Handy–Bessis bounds for the potential −8x on −2 < x < 2

A particle is held in −2 < x < 2 by hard walls, where ψ = 0. It has H = p² + V, with V = −8x and ħ = 2m = 1. Bound the lowest level, E₀.

Bounds, including derived ones, are rounded outwards (lower ones down, upper ones up). Widths and widening factors come from the printed numbers.

The lowest state has no node, so μₜ = ∫xᵗψ dx are the moments of a positive measure. For a test function h, (H − E)h = R with
  R = −h″ + (−8x − E)h.
At E = E₀, ∫Rψ dx = −σ₋h(−2) − σ₊h(2), where σ₋ = |ψ′| at x = −2 and σ₊ = |ψ′| at x = 2. Taking h = xᵗ gives
  −8μₜ₊₁ − Eμₜ − t(t − 1)μₜ₋₂ + σ₋·(−2)ᵗ + σ₊·2ᵗ = 0
With μ₀ = 1, in terms of E, μ₁ and μ₂,
  σ₊ = 0.5E + 4μ₁ + 0.25Eμ₁ + 2μ₂
  σ₋ = 0.5E + 4μ₁ − 0.25Eμ₁ − 2μ₂
  μ₃ = −0.25 + 0.5E + 4μ₁ − 0.125Eμ₂
  μ₄ = (2E − 4E² − 48μ₁ + 256μ₂ + E²μ₂)/64

Their Hankel matrix must be positive, also when weighted by 4 − x². For instance,
  μ₂μ₄ − μ₃² = (−2 + 8E − 8E² + 64μ₁ − 128Eμ₁ − Eμ₂ + 2E²μ₂ − 512μ₁² − 24μ₁μ₂ + 32Eμ₁μ₂ + 128μ₂²)/32 ≥ 0
Where that fails, some h has R > 0 and is not negative at a wall, which the integral above forbids at E₀. At E = −8.3,
  h = −x³ + 2x² − 0.3x + 0.64
  h″ = −6x + 4
  R = 8x⁴ − 24.3x³ + 19x² − 1.61x + 1.312
R is positive for −2 < x < 2, with minimum 0.13 at x ≈ 1.52. As h > 0 too, the local energy E + R/h exceeds E, and E₀ > −8.3 (Barta).
At E = −4,
  h = −x⁵ + 4x⁴ − 3x³ − x² − 2.5x + 1.12
  h″ = −20x³ + 48x² − 18x − 2
  R = 8x⁶ − 36x⁵ + 40x⁴ + 16x³ − 32x² − 0.96x + 6.48
R is positive for −2 < x < 2, with minimum 0.047 at x ≈ 0.750. Here h(−2) = 122.12 and h(2) = 0.12, and h changes sign at x ≈ 0.363 and 1.98. Kept only where h < 0, so that hR < 0, the test function is a trial state of energy below E, so E₀ < −4.
At E = −6.5,
  h = −x⁷ + 2x⁶ + 3x⁵ − 1.5x⁴ − 5x³ − 4x² − 7.5x − 0.98
  h″ = −42x⁵ + 60x⁴ + 60x³ − 18x² − 30x − 8
  R = 8x⁸ − 22.5x⁷ − 11x⁶ + 73.5x⁵ − 29.75x⁴ − 60.5x³ + 52x² − 10.91x + 1.63
R is positive for −2 < x < 2, with minimum 0.18 at x ≈ 1.64. Here h(−2) = 174.02 and h(2) = 0.02, and h changes sign at x ≈ −0.139 and just inside the wall, so E₀ < −6.5.
The table has the best bounds found as more moments are used, each with an exactly checked h. Diagonalization guides the search for E. The interval's width is relative to the first excitation energy, E₁ − E₀ ≈ 7.00.

moments up to | matrix size | E₀ | width | seconds
x² | 2 | ≥ −16.1 | — | 0.03
x⁴ | 3 | ≥ −7.9 | — | 0.02
x⁶ | 4 | [−7.7, −4.6] | 0.44 | 0.03
x⁸ | 5 | [−6.81, −6.54] | 0.039 | 0.04
x¹⁰ | 6 | [−6.71, −6.598] | 0.016 | 0.04
x¹² | 7 | [−6.6513, −6.641] | 0.0015 | 0.05
x¹⁴ | 8 | [−6.6483, −6.6464] | 2.7×10⁻⁴ | 0.06
x¹⁶ | 9 | [−6.64769, −6.64748] | 3.0×10⁻⁵ | 0.06
x²⁰ | 11 | [−6.6475711, −6.6475693] | 2.6×10⁻⁷ | 0.09

With moments up to x⁸: leaving out the matrix weighted by 4 − x² widens the interval to [−7.2, −6.54], by a factor of 2.4. Leaving out the sign of σ₋ and σ₊ widens the interval to [−6.81, −6.45], by a factor of 1.3.

Let E* be the lowest level for V = −4x. With test functions h,
  R = −h″ + (−4x − E)h
  −4μₜ₊₁ − Eμₜ − t(t − 1)μₜ₋₂ + σ₋·(−2)ᵗ + σ₊·2ᵗ = 0
  σ₊ = 0.5E + 2μ₁ + 0.25Eμ₁ + μ₂
  σ₋ = 0.5E + 2μ₁ − 0.25Eμ₁ − μ₂
  μ₃ = −0.5 + E + 4μ₁ − 0.25Eμ₂
At E = −2.24,
  h = x⁷ + 2x⁶ − 8x⁵ − 23x⁴ − 3x³ + 50x² + 73x + 46.2
  h″ = 42x⁵ + 60x⁴ − 160x³ − 276x² − 18x + 100
  R = −4x⁸ − 5.76x⁷ + 36.48x⁶ + 32.08x⁵ − 99.52x⁴ − 46.72x³ + 96x² − 3.28x + 3.488
R is positive for −2 < x < 2, with minimum 0.85 at x ≈ 1.27. Also h > 0, so E* > −2.24.
At E = −2.02,
  h = −x⁷ − 2x⁶ + 8x⁵ + 21x⁴ − 41x² − 68.7x − 34.56
  h″ = −42x⁵ − 60x⁴ + 160x³ + 252x² − 82
  R = 4x⁸ + 5.98x⁷ − 36.04x⁶ − 25.84x⁵ + 102.42x⁴ + 4x³ − 60.02x² − 0.534x + 12.1888
R is positive for −2 < x < 2, with minimum 0.33 at x ≈ 1.68. Here h(−2) = 18.84 and h(2) = 0.04, and h changes sign at x ≈ −0.806 and just inside the wall, so E* < −2.02.
Moments up to x²⁰ put E* in [−2.10832087, −2.10832078], and E* − E₀ in [4.53924843, 4.53925032].